Casimir bounds for Cr₁₁ as an 11-site fragment of the face-centred cubic lattice

All 11 sites are Cr³⁺ (s = 3/2). H = Σ J Sᵢ·Sⱼ over 17 bonds (model values, cm⁻¹):
J = 20 on 1–2, 2–4, 5–7, 6–9, 6–10, 7–11, 9–10
J = 12 on 3–6, 4–6, 8–9, 9–11
J = 10 on 1–3, 2–3, 3–4, 5–8, 7–8, 8–11
Bound E₀, the lowest of its 4,194,304 energies, by splitting H into solvable pieces.

Bounds are rounded outwards (lower ones down, upper ones up). Gaps, the slack and its shares come from the printed numbers.

If H is a sum of pieces, E₀ is at least the sum of their lowest eigenvalues. S(A) sums the spins on the sites A, so S(A)² = Σ s(s+1) + 2Σ Sᵢ·Sⱼ. Two such spins of sizes a and b, coupled to c (written a ⊗ b → c), have S(A)·S(B) = [c(c+1) − a(a+1) − b(b+1)]/2. Images are under (1 5)(2 7)(3 8)(4 11)(6 9).

Minimizing each bond, E₀ ≥ −7×20×(3/2)×(3/2 + 1) − 6×10×(3/2)×(3/2 + 1) − 4×12×(3/2)×(3/2 + 1) = −930. That would need S₃·S(1,2,4,6) = −4×3.75 = −15, below its minimum −10.5.

A star is a site with some of its neighbours. A linear program shares the couplings among stars:
  8 S₃·S(1,2,4,6) ≥ −8×(3/2)×(6 + 1) = −84; likewise S₈·S(5,7,9,11)
  4 S₆·S(3,4,9,10) ≥ −4×(3/2)×(6 + 1) = −42; likewise S₉·S(6,8,10,11)
  2 S₂·S(1,3,4) ≥ −2×(3/2)×(9/2 + 1) = −16.5; likewise S₇·S(5,8,11)
  2 S₄·S(2,3,6) ≥ −2×(3/2)×(9/2 + 1) = −16.5; likewise S₁₁·S(7,8,9)
  6 S₆·S(4,9,10) ≥ −6×(3/2)×(9/2 + 1) = −49.5; likewise S₉·S(6,10,11)
  2 S₁·S(2,3) ≥ −2×(3/2)×(3 + 1) = −12; likewise S₅·S(7,8)
  16 S₂·S(1,4) ≥ −16×(3/2)×(3 + 1) = −96; likewise S₇·S(5,11)
  10 S₁₀·S(6,9) ≥ −10×(3/2)×(3 + 1) = −60
Pairs in several pieces get their full J: 16 + 2×2 = 20 on 1–2, 2–4; 8 + 2 = 10 on 1–3, 2–3, 3–4; 8 + 4 = 12 on 3–6; 6 + 4 + 2 = 12 on 4–6; 2×6 + 2×4 = 20 on 6–9; 10 + 6 + 4 = 20 on 6–10 (and pairs equivalent by symmetry). So E₀ ≥ −2×84 − 2×42 − 2×16.5 − 2×16.5 − 2×49.5 − 2×12 − 2×96 − 60 = −693. No weights do better: ⟨Sᵢ·Sⱼ⟩ = −3.75 on 1–2, 3–4, 5–7, 8–11; −2.25 on 1–3, 2–3, 2–4, 3–6, 4–6, 5–8, 7–8, 7–11, 8–9, 9–11; −3 on 6–9, 6–10, 9–10 obeys all such inequalities at this energy. But it makes S(6,9,10)² = 11.25 + 2×(−3×3) = −6.75, below its minimum 0.75.

Adding triangles:
  5 S(1,2,3)² ≥ 5×(1/2)×(3/2) = 3.75; likewise S(5,7,8)²
  10 S₂·S(1,4) ≥ −10×(3/2)×(3 + 1) = −60; likewise S₇·S(5,11)
  5 S(3,4,6)² ≥ 5×(1/2)×(3/2) = 3.75; likewise S(8,9,11)²
  2 S₆·S(3,4) ≥ −2×(3/2)×(3 + 1) = −12; likewise S₉·S(8,11)
  10 S(6,9,10)² ≥ 10×(1/2)×(3/2) = 7.5
  10 S₂·S₄ ≥ −10×(3/2)×(3/2 + 1) = −37.5; likewise S₇·S₁₁
Pairs in several pieces get their full J: 2×10 = 20 on 1–2, 2–4; 10 + 2 = 12 on 3–6, 4–6 (and pairs equivalent by symmetry). Subtract the squares' s(s+1) terms, 90×3.75 = 337.5. So E₀ ≥ 2×3.75 − 2×60 + 2×3.75 − 2×12 + 7.5 − 2×37.5 − 337.5 = −534. Bicliques such as S(1,4)·S(2,3) gain nothing.

S(A)², S(B)² and S(A)·S(B) commute, so mixed pieces are solvable too, bonded or not:
  8.3 S₆·S(3,4,9,10) + 1.55 S(3,4,9,10)² is least at 3/2 ⊗ 4 → 5/2: 8.3×(−7.5) + 1.55×20 = −31.25 [2 images]
  −3.1 S(6,10)·S(8,9,11) + 0.7 S(6,10)² + 1.85 S(8,9,11)² is least at 1 ⊗ 1/2 → 3/2: −3.1×0.5 + 0.7×2 + 1.85×0.75 = 1.2375 [2 images]
  10 S₂·S(1,3,4) + 3 S(1,3,4)² is least at 3/2 ⊗ 5/2 → 1: 10×(−5.25) + 3×8.75 = −26.25 [2 images]
  10 S₂·S(1,4) − 1.6 S(1,4)² is least at 3/2 ⊗ 3 → 3/2: 10×(−6) − 1.6×12 = −79.2 [2 images]
  −2.8 S₄·S(1,3) + 2 S(1,3)² is least at 3/2 ⊗ 1 → 5/2: −2.8×1.5 + 2×2 = −0.2 [2 images]
  10.3 S₁₀·S(6,9) + 4.8 S(6,9)² is least at 3/2 ⊗ 2 → 1/2: 10.3×(−4.5) + 4.8×6 = −17.55
Pairs in several pieces get their full J: 2×10 = 20 on 1–2, 2–4; 6 + 4 = 10 on 1–3; 6 − 2.8 − 3.2 = 0 on 1–4; 6 + 3.7 + 3.1 − 2.8 = 10 on 3–4; 8.3 + 3.7 = 12 on 3–6, 4–6; 3.1 − 3.1 = 0 on 3–9, 3–10, 4–9, 4–10; 9.6 + 2×8.3 − 2×3.1 = 20 on 6–9; 10.3 + 8.3 + 3.1 + 1.4 − 3.1 = 20 on 6–10 (and pairs equivalent by symmetry). Subtract the squares' s(s+1) terms, 55.5×3.75 = 208.125. So E₀ ≥ −2×31.25 + 2×1.2375 − 2×26.25 − 2×79.2 − 2×0.2 − 17.55 − 208.125 = −497.

Any state's mean energy bounds E₀ from above. A collinear state with 2, 6, 7, 9 down frustrates 1–3, 3–4, 5–8, 6–9, 8–11 and gives −6×45 − 4×27 − 2×22.5 + 4×22.5 + 45 = −288. In a coupled state Sᵢ acts as gᵢS(A) (projection theorem), with g = 1 at first. Joining A to B adds the energy K times the product S(A)·S(B), where K = Σ J gᵢgⱼ over the bonds between them:
  Align S(1,4) to 3: g = 1/2.
  Align S(5,11) to 3: g = 1/2.
  Align S(7,8) to 3: g = 1/2, inner bonds 10×2.25 = 22.5.
  S(5,11) with S(7,8), 3 ⊗ 3 → 0: product (0 − 12 − 12)/2 = −12, K = 2×20×(1/2)×(1/2) + 2×10×(1/2)×(1/2) = 15, energy −180.
  S(1,4) with S₂, 3 ⊗ 3/2 → 3/2: product (3.75 − 12 − 3.75)/2 = −6, K = 2×20×(1/2) = 20, energy −120; g scales by (12 − 6)/3.75 = 8/5 and −3/5.
  S(1,2,4) with S₃, 3/2 ⊗ 3/2 → 1: product (2 − 3.75 − 3.75)/2 = −2.75, K = 2×10×(4/5) + 10×(−3/5) = 10, energy −27.5; g scales by 1/2 and 1/2.
  S₉ with S₁₀, 3/2 ⊗ 3/2 → 1: product (2 − 3.75 − 3.75)/2 = −2.75, K = 20, energy −55; g scales by 1/2 and 1/2.
  S(1,2,3,4) with S(9,10), 1 ⊗ 1 → 2: product (6 − 2 − 2)/2 = 1, K = 0, energy 0; g scales by 1/2 and 1/2.
  S(1,2,3,4,9,10) with S₆, 2 ⊗ 3/2 → 1/2: product (0.75 − 6 − 3.75)/2 = −4.5, K = 12×(1/4) + 12×(1/5) + 2×20×(1/4) = 15.4, energy −69.3.
So E₀ ≤ 22.5 − 180 − 120 − 27.5 − 55 − 69.3 = −429.3, with S = 1/2 carried by S(1,2,3,4,6,9,10).

method | certified E₀ | relative gap to −449.19
17 bonds | ≥ −930.00 | 107%
+ 63 stars | ≥ −693.00 | 54%
+ 7 triangles | ≥ −534.00 | 19%
+ 4 bicliques | ≥ −534.00 | 19%
11 pieces as above | ≥ −497.00 | 11%
best mixed pieces found on pairs, ≤ 6 connected sites, stars or bicliques (0.6 s) | ≥ −493.85 | 9.9%
SDP, ⟨O†O⟩ ≥ 0 for O linear in the spins (30 moments, <0.1 s) | ≥ −557.86 | 24%
SDP, O quadratic (820 moments, 0.6 s) | ≥ −458.40 | 2.1%
collinear | ≤ −288.00 | 36%
coupled | ≤ −429.30 | 4.4%
matrix-product state (80 multiplets kept, S = 1/2, 0.9 s) | ≤ −449.19 | 0

Uncertified ⟨Sᵢ·Sⱼ⟩, averaged over images, in the matrix-product state (coupled state in brackets): −2.77 (−3.00) on 1–2, −2.43 (−2.60) on 1–3, 1.03 (1.95) on 2–3, −2.99 (−3.00) on 2–4, −1.29 (−2.60) on 3–4, −1.55 (−0.56) on 3–6, −1.41 (−0.45) on 4–6, −0.93 (−1.13) on 6–9, −1.88 (−1.94) on 6–10. The last split's slack, −449.19 + 497 = 47.81, divides among its pieces by how far their means in that state (from unrounded correlations) exceed their minima:
piece | mean | minimum | share with images
−3.1 S(6,10)·S(8,9,11) + 0.7 S(6,10)² + 1.85 S(8,9,11)² | 10.3 | 1.2375 | 38%
−2.8 S₄·S(1,3) + 2 S(1,3)² | 3.3 | −0.2 | 15%
10 S₂·S(1,4) − 1.6 S(1,4)² | −76.1 | −79.2 | 13%
10.3 S₁₀·S(6,9) + 4.8 S(6,9)² | −11.7 | −17.55 | 12%
8.3 S₆·S(3,4,9,10) + 1.55 S(3,4,9,10)² | −28.35 | −31.25 | 12%
10 S₂·S(1,3,4) + 3 S(1,3,4)² | −23.8 | −26.25 | 10%